An exciton on an ionized donor: a lower bound from the local energy, built term by term

Particles 1 and 2 move with masses 1 and 5 and charges −1 and 1, around a fixed particle 3 of charge 1. The distances of 1 and 2 from 3 are a and b, and from each other u. Throughout, ∇² stands for Σ∇ᵢ²/mᵢ and ∇f·∇g for Σ∇ᵢf·∇ᵢg/mᵢ, summed over the moving particles. E is the ground-state energy. In units with ħ = 1, in which the Coulomb energy of unit charges at unit distance is 1,
  H = −∇²/2 + V, with V = −1/a + 1/b − 1/u.
A large variational calculation gives E ≈ −0.516708 (computed), and the continuum starts at −0.5. The task is to prove a lower bound without a basis set.

The configurations are |a − b| ≤ u ≤ a + b. The cosines of the triangle's angles at 1, 2 and 3 are c₁ = (a² + u² − b²)/(2au), c₂ = (b² + u² − a²)/(2bu) and c = (a² + b² − u²)/(2ab). The lowest state is unique and has no nodes, so it is a function of a, b and u. With Δ = ∇²,
  |∇a|² = 1, |∇b|² = 1/5, |∇u|² = 6/5, ∇a·∇b = 0, ∇a·∇u = c₁, ∇b·∇u = c₂/5, Δa = 2/a, Δb = 2/(5b), Δu = 12/(5u).

The local energy of φ = exp(−S) is
  W = Hφ/φ = V + ΔS/2 − |∇S|²/2.
For any state ψ of this form, integration by parts gives ⟨ψ|H − W|ψ⟩ = ∫|∇ψ − ψ∇φ/φ|²/2 ≥ 0, so E ≥ inf W (Barta's inequality). Here S must be finite inside the region. It may have cusps, but no kink across a surface, which would add a delta function to W. W is concave in the coefficients of S, so optimizing them is a convex problem with one constraint for each configuration, and only a few constraints are active. Adding a multiple of f to S changes W at the rate Δf/2 − ∇S·∇f. It can raise the best bound by at most its coefficient times the sum of these rates, weighted by the active constraints' Lagrange multipliers. Limits are for ε → 0⁺. Where W diverges, the constraint is that its leading coefficient is not negative, and the rates are those of that coefficient. The rates use the printed coefficients. Multipliers and optimized values are only computed. The multipliers add up to 1, apart from those where W diverges, and negligible ones are left out. “Proved” means that W ≥ the bound, with its denominators cleared, was verified rigorously for all configurations by Bernstein subdivision. Proved bounds are rounded down, and the gaps and their percentages come from the bounds and E as printed.

Start with S = αa + βb + γu, for which
  W = (α − 1)/a + (β + 5)/(5b) + (6γ − 5)/(5u) − α²/2 − β²/10 − 3γ²/5 − αγc₁ − βγc₂/5.
With γ = 0.84, β = 0 and α = 1, E ≥ −1.77 is proved, which leaves a gap of 1.3 to the computed E.
At the optimum, the active constraints are:
  (1) a = 2, b = 1/ε, u = 1/ε + 2 (particle 2 far away, in line on opposite sides of 3): W → −α²/2 − αγ − β²/10 − βγ/5 − 3γ²/5 + α/2 − 1/2, multiplier 0.5
  (2) a = 1/ε + 2, b = 1/ε, u = 2 (both far away, in line on the same side of 3): W → −α²/2 − αγ − β²/10 + βγ/5 − 3γ²/5 + 3γ/5 − 1/2, multiplier 0.5
  (3) a = ε, b = 2 + ε, u = 2 (particle 1 at 3, in line on the same side of 3): εW → α − 1, multiplier 1.6
  (4) a = 2 + ε, b = 2, u = ε (particles 1 and 2 together): εW → 6γ/5 − 1, multiplier 1.4
Constraint (1) lies on a = ℓ, b = 1/ε, u = 1/ε + ℓ for some ℓ, where
  W → (α − 1)/ℓ − (α + γ)²/2 − (β + γ)²/10.

Each new term comes from a scan of simple ones, with constants sized from the variational wave function. Every candidate in turn is added, with all the coefficients roughly optimized, and one is picked by how much of the gap it closes, with a penalty for a long Δf. The other candidates shown are sampled afterwards, favouring those that gain, but leaving out any that beat it or nearly tie. Pairs of the candidates shown are tried too, though some may be skipped. A pair is kept only if it looks clearly better than those tried that include the term picked and have no tiny coefficient. The search also tries dropping a term that it added earlier, or changing any constant in it. These tries are reported only when they are adopted.

Round 1. About 170 candidates are tried for a term δf, including these:
  f = ln(20 + (u − a)²), Δf = −4(u − a)/(a(20 + (u − a)²)) + 24(u − a)/(5u(20 + (u − a)²)) + 2(11 − 10c₁)/(5(20 + (u − a)²)) + 4(10c₁ − 11)(u − a)²/(5(20 + (u − a)²)²).
  f = au/(a + b + u), Δf = (a⁴ + 12a³b − 2a³u + 16a²b² − a²u² − 10ab²u − 5b⁴ + 15b²u² + 10bu³)/(5abu(a + b + u)²).
  f = ab/(20 + a + b)², Δf = 2a/(5b(20 + a + b)²) + 2b/(a(20 + a + b)²) − 8a/(5(20 + a + b)³) − 8b/(20 + a + b)³ + 36ab/(5(20 + a + b)⁴).
  f = a²/(b + u), Δf = 6/(b + u) − 2a²/(5b(b + u)²) − 12a²/(5u(b + u)²) − 4ac₁/(b + u)² + 2a²(7 + 2c₂)/(5(b + u)³).
One more from the sample is left out, because its weighted sum of rates is unreliable.
With all the coefficients optimized again:
  f | rates at (1), (2), (3), (4) | weighted sum | best δ | bound
  ln(20 + (u − a)²) | 0, 0, −0.17, −0.2 | −0.55 | no gain (meaning under about 1% of what is left to gain)
  au/(a + b + u) | −0.67, −0.70, 0.5, 0.6 | 0.96 | 0.55 | −1.28
  ab/(20 + a + b)² | 0, 0, 0.0041, 0 | 0.0066 | no gain
  a²/(b + u) | 0, −2.4, 0, −1.2 | −2.9 | −0.15 | −1.49
Keep au/(a + b + u), so that S = αa + βb + γu + δau/(a + b + u).
With δ = 0.54, γ = 0.57, β = 0.2 and α = 0.73, E ≥ −1.3 is proved, which leaves a gap of 0.78.
At the optimum, the active constraints are:
  (1) a = 1/ε, b = 1/ε, u = 2/ε (both far away, in line on opposite sides of 3): W → −α²/2 − αγ − αδ/2 − β²/10 − βγ/5 − 3γ²/5 − γδ/2 − δ²/8, multiplier 0.81
  (2) a = 2/ε, b = 1/ε, u = 1/ε (both far away, in line on the same side of 3): W → −α²/2 − αγ − αδ/2 − β²/10 + βγ/5 + βδ/10 − 3γ²/5 − 3γδ/5 − 3δ²/20, multiplier 0.19
  (3) a = ε, b = 2 + ε, u = 2 (particle 1 at 3, in line on the same side of 3): εW → α + δ/2 − 1, multiplier 0.95
  (4) a = ε, b = 1.44ε, u = 0.44ε (both at 3, in line on the same side of 3): the coefficient of 1/ε in W, multiplier 0.63

Round 2. About 170 candidates are tried for a term ηf, including these:
  f = a/(2 + b + u), Δf = 2/(a(2 + b + u)) − 2a/(5b(2 + b + u)²) − 12a/(5u(2 + b + u)²) − 2c₁/(2 + b + u)² + 2a(7 + 2c₂)/(5(2 + b + u)³).
  f = (a − b)²/(20 + a + b), Δf = 4(a − b)/(a(20 + a + b)) − 4(a − b)/(5b(20 + a + b)) + 12/(5(20 + a + b)) − 2(a − b)²/(a(20 + a + b)²) − 2(a − b)²/(5b(20 + a + b)²) − 16(a − b)/(5(20 + a + b)²) + 12(a − b)²/(5(20 + a + b)³).
  f = ln(5 + a + b − u), Δf = 2/(a(5 + a + b − u)) + 2/(5b(5 + a + b − u)) − 12/(5u(5 + a + b − u)) − 2(6 − 5c₁ − c₂)/(5(5 + a + b − u)²).
  f = 1/(20 + a + u), Δf = −2/(a(20 + a + u)²) − 12/(5u(20 + a + u)²) + 2(11 + 10c₁)/(5(20 + a + u)³).
  f = 1/(2 + a + u), Δf = −2/(a(2 + a + u)²) − 12/(5u(2 + a + u)²) + 2(11 + 10c₁)/(5(2 + a + u)³).
  f = ln(2 + a + u), Δf = 2/(a(2 + a + u)) + 12/(5u(2 + a + u)) − (11 + 10c₁)/(5(2 + a + u)²).
One more from the sample is left out, because its weighted sum of rates is unreliable.
With all the coefficients optimized again:
  f | rates at (1), (2), (3), (4) | weighted sum | best η | bound
  a/(2 + b + u) | 0, 0, 0.17, 0.5 | 0.48 | 2.1 | −0.85
  (a − b)²/(20 + a + b) | 0, −0.97, −0.19, 0 | −0.36 | no gain
  ln(5 + a + b − u) | 0, 0, 0.2, −0.318 | −0.010 | no gain
  1/(20 + a + u) | 0, 0, −0.0021, −0.0093 | −0.0079 | −300 | −0.97
  1/(2 + a + u) | 0, 0, −0.063, −0.93 | −0.65 | −3.4 | −0.64
  ln(2 + a + u) | 0, 0, 0.25, 1.9 | 1.4 | 1.4 | −0.66
Keep 1/(2 + a + u), so that S = αa + βb + γu + δau/(a + b + u) + η/(2 + a + u).
With η = −3.3, δ = 1.6, γ = 0.04, β = 0.5 and α = 0.26, E ≥ −0.646 is proved, which leaves a gap of 0.13.
At the optimum, the active constraints are:
  (1) a = 0.91, b = 1.48, u = 1.01 (42° apart as seen from 3): multiplier 0.49
  (2) a = 0.82, b = 2.98, u = 3.8 (in line on opposite sides of 3): multiplier 0.32
  (3) a = 4.5, b = 3.67, u = 0.83 (in line on the same side of 3): multiplier 0.19

Round 3. About 170 candidates are tried for a term ζf, including these:
  f = a²/(2 + a), Δf = 6/(2 + a) − 6a/(2 + a)² + 2a²/(2 + a)³.
  f = a²/(b + u).
  f = b²/(1 + b), Δf = 6/(5(1 + b)) − 6b/(5(1 + b)²) + 2b²/(5(1 + b)³).
  f = (a − b)²/(3 + u), Δf = 4(a − b)/(a(3 + u)) − 4(a − b)/(5b(3 + u)) + 12/(5(3 + u)) − 12(a − b)²/(5u(3 + u)²) + 4(a − b)(c₂ − 5c₁)/(5(3 + u)²) + 12(a − b)²/(5(3 + u)³).
The rates are left out, because not all their weighted sums are reliable.
With all the coefficients optimized again:
  f | best ζ | bound
  a²/(2 + a) | 0.066 | −0.641
  a²/(b + u) | no gain
  b²/(1 + b) | 4.4 | −0.617
  (a − b)²/(3 + u) | 0.024 | −0.643
Keep b²/(1 + b), so that S = αa + βb + γu + δau/(a + b + u) + η/(2 + a + u) + ζb²/(1 + b).
With ζ = 4.4, η = −3.8, δ = 1.67, γ = 0, β = −3.6 and α = 0.21, E ≥ −0.619 is proved, which leaves a gap of 0.10.
At the optimum, the active constraints are:
  (1) a = 0.9, b = 1.5, u = 1.1 (47° apart as seen from 3): multiplier 0.51
  (2) a = 1, b = 4.4, u = 5.4 (in line on opposite sides of 3): multiplier 0.38
  (3) a = 1/ε, b = 1/ε, u = 2/ε (both far away, in line on opposite sides of 3): W → −α²/2 − αγ − αδ/2 − β²/10 − βγ/5 − βζ/5 − 3γ²/5 − γδ/2 − γζ/5 − δ²/8 − ζ²/10, multiplier 0.04
  (4) a = 1.59, b = 1.03, u = 0.56 (in line on the same side of 3): multiplier 0.04
  (5) a = 1/ε, b = 1/ε² + 1/ε, u = 1/ε² (both far away, in line on the same side of 3): W → −α²/2 + αγ − αδ/2 − β²/10 − βγ/5 − βζ/5 − 3γ²/5 + γδ/2 − γζ/5 − δ²/8 − ζ²/10, multiplier 0.03
  (6) a = 1/ε, b = 1/ε + ε, u = ε (particles 1 and 2 together, both far away): εW → 6γ/5 + 3δ/5 − 1, multiplier 0.11

Round 4. About 170 candidates are tried for a term κf, including these:
  f = au/(5 + a + u), Δf = 12a/(5u(5 + a + u)) + 2u/(a(5 + a + u)) + 2c₁/(5 + a + u) − 2a(12 + 5c₁)/(5(5 + a + u)²) − 2u(2 + c₁)/(5 + a + u)² + 2au(11 + 10c₁)/(5(5 + a + u)³).
  f = ln(5 + a² + b²), Δf = 36/(5(5 + a² + b²)) − 4a²/(5 + a² + b²)² − 4b²/(5(5 + a² + b²)²).
  f = (u − a)²/(1 + b)², Δf = −4(u − a)/(a(1 + b)²) + 24(u − a)/(5u(1 + b)²) + 2(11 − 10c₁)/(5(1 + b)²) − 4(u − a)²/(5b(1 + b)³) − 8c₂(u − a)/(5(1 + b)³) + 6(u − a)²/(5(1 + b)⁴).
  f = (u − a)³/(10 + b)², Δf = −6(u − a)²/(a(10 + b)²) + 36(u − a)²/(5u(10 + b)²) + 6(11 − 10c₁)(u − a)/(5(10 + b)²) − 4(u − a)³/(5b(10 + b)³) − 12c₂(u − a)²/(5(10 + b)³) + 6(u − a)³/(5(10 + b)⁴).
  f = bu/(30 + a + b + u).
  f = 1/(3 + a + b + u), Δf = −2/(a(3 + a + b + u)²) − 2/(5b(3 + a + b + u)²) − 12/(5u(3 + a + b + u)²) + 4(6 + 5c₁ + c₂)/(5(3 + a + b + u)³).
With all the coefficients optimized again:
  f | rates at (1), (2), (3), (4), (5), (6) | weighted sum | best κ | bound
  au/(5 + a + u) | 0.056, −0.11, −0.60, 0.088, −1.0, 1.2 | 0.068 | no gain
  ln(5 + a² + b²) | 0.21, −0.013, 0, −0.14, 0, 0 | 0.097 | 0.25 | −0.607
  (u − a)²/(1 + b)² | 0.40, −0.26, 0, −0.75, 0, 0 | 0.075 | no gain
  (u − a)³/(10 + b)² | 0.011, −0.25, −0.16, 0.029, 6.1, 3.6 | 0.48 | 0.0055 | −0.616
  bu/(30 + a + b + u) | 0.028, −0.11, −0.08, 0.012, 0.44, 0.6 | 0.049 | no gain
  1/(3 + a + b + u) | −0.013, 0.0088, 0, 0.017, 0, 0 | −0.0026 | −7.5 | −0.605
Keep 1/(3 + a + b + u), so that S = αa + βb + γu + δau/(a + b + u) + η/(2 + a + u) + ζb²/(1 + b) + κ/(3 + a + b + u).
With κ = −7, ζ = 4.7, η = −1.3, δ = 1.7, γ = −0.004, β = −4 and α = 0.2, E ≥ −0.609 is proved, which leaves a gap of 0.092.
At the optimum, the active constraints are:
  (1) a = 0.98, b = 3.66, u = 4.64 (in line on opposite sides of 3): multiplier 0.42
  (2) a = 0.8, b = 2.3, u = 1.7 (34° apart as seen from 3): multiplier 0.4
  (3) a = 2.19, b = 1.47, u = 0.72 (in line on the same side of 3): multiplier 0.15
  (4) a = 1/ε, b = 1/ε² + 1/ε, u = 1/ε² (both far away, in line on the same side of 3): W → −α²/2 + αγ − αδ/2 − β²/10 − βγ/5 − βζ/5 − 3γ²/5 + γδ/2 − γζ/5 − δ²/8 − ζ²/10, multiplier 0.03
  (5) a = 1/ε, b = 1/ε + ε, u = ε (particles 1 and 2 together, both far away): εW → 6γ/5 + 3δ/5 − 1, multiplier 0.066

Round 5. About 170 candidates are tried for a term νf, including these:
  f = 1/(2 + a + b), Δf = −2/(a(2 + a + b)²) − 2/(5b(2 + a + b)²) + 12/(5(2 + a + b)³).
  f = b²/(20 + a + u), Δf = 6/(5(20 + a + u)) − 2b²/(a(20 + a + u)²) − 12b²/(5u(20 + a + u)²) − 4bc₂/(5(20 + a + u)²) + 2b²(11 + 10c₁)/(5(20 + a + u)³).
  f = (u − a)²/(10 + b), Δf = −4(u − a)/(a(10 + b)) + 24(u − a)/(5u(10 + b)) + 2(11 − 10c₁)/(5(10 + b)) − 2(u − a)²/(5b(10 + b)²) − 4c₂(u − a)/(5(10 + b)²) + 2(u − a)²/(5(10 + b)³).
  f = ln(2 − a + b + u), Δf = −2/(a(2 − a + b + u)) + 2/(5b(2 − a + b + u)) + 12/(5u(2 − a + b + u)) − 2(6 − 5c₁ + c₂)/(5(2 − a + b + u)²).
  f = (u − a)²/(1 + b), Δf = −4(u − a)/(a(1 + b)) + 24(u − a)/(5u(1 + b)) + 2(11 − 10c₁)/(5(1 + b)) − 2(u − a)²/(5b(1 + b)²) − 4c₂(u − a)/(5(1 + b)²) + 2(u − a)²/(5(1 + b)³).
With all the coefficients optimized again:
  f | rates at (1), (2), (3), (4), (5) | weighted sum | best ν | bound
  1/(2 + a + b) | 0.0093, −0.013, 0.026, 0, 0 | 0.0026 | 1.1 | −0.603
  b²/(20 + a + u) | 0.015, −0.015, 0.057, −0.14, −1.2 | −0.075 | no gain
  (u − a)²/(10 + b) | −0.46, 0.31, −0.25, 4.1, −2.4 | −0.14 | no gain
  ln(2 − a + b + u) | −0.11, −0.046, 0.67, 0, 0.6 | 0.076 | 0.18 | −0.597
  (u − a)²/(1 + b) | −1.3, 1.1, −1.3, 4.1, −2.4 | −0.34 | −0.14 | −0.582
Keep (u − a)²/(1 + b), so that S = αa + βb + γu + δau/(a + b + u) + η/(2 + a + u) + ζb²/(1 + b) + κ/(3 + a + b + u) + ν(u − a)²/(1 + b).
With ν = −0.14, κ = −18, ζ = 5, η = 3.6, δ = 0.6, γ = 0.28, β = −4.67 and α = 0.477, E ≥ −0.584 is proved, which leaves a gap of 0.067.

So far, S = 0.477a − 4.67b + 0.28u + 0.6au/(a + b + u) + 3.6/(2 + a + u) + 5b²/(1 + b) − 18/(3 + a + b + u) − 0.14(u − a)²/(1 + b)
gives E ≥ −0.584. The gap is 5.4% of the first one, and 400% of the binding energy. Optimized, all the terms give −0.582, and leaving out one that was added earlier would give:
  without au/(a + b + u): −0.589
  without 1/(2 + a + u): −0.592
  without b²/(1 + b): −0.601
  without 1/(3 + a + b + u): −0.610

The search went further. Those steps are left out, as each gained little or was not proved, but they did lead to a better bound. The best one proved is E ≥ −0.574, which leaves a gap of 0.057, and comes from
  S = 0.477a − 4.7b + 0.38u + 0.3au/(a + b + u) + 3.6/(2 + a + u) + 5b²/(1 + b) − 15/(3 + a + b + u) − 0.2(u − a)²/(1 + b) + 2.8a/(20 + b + u).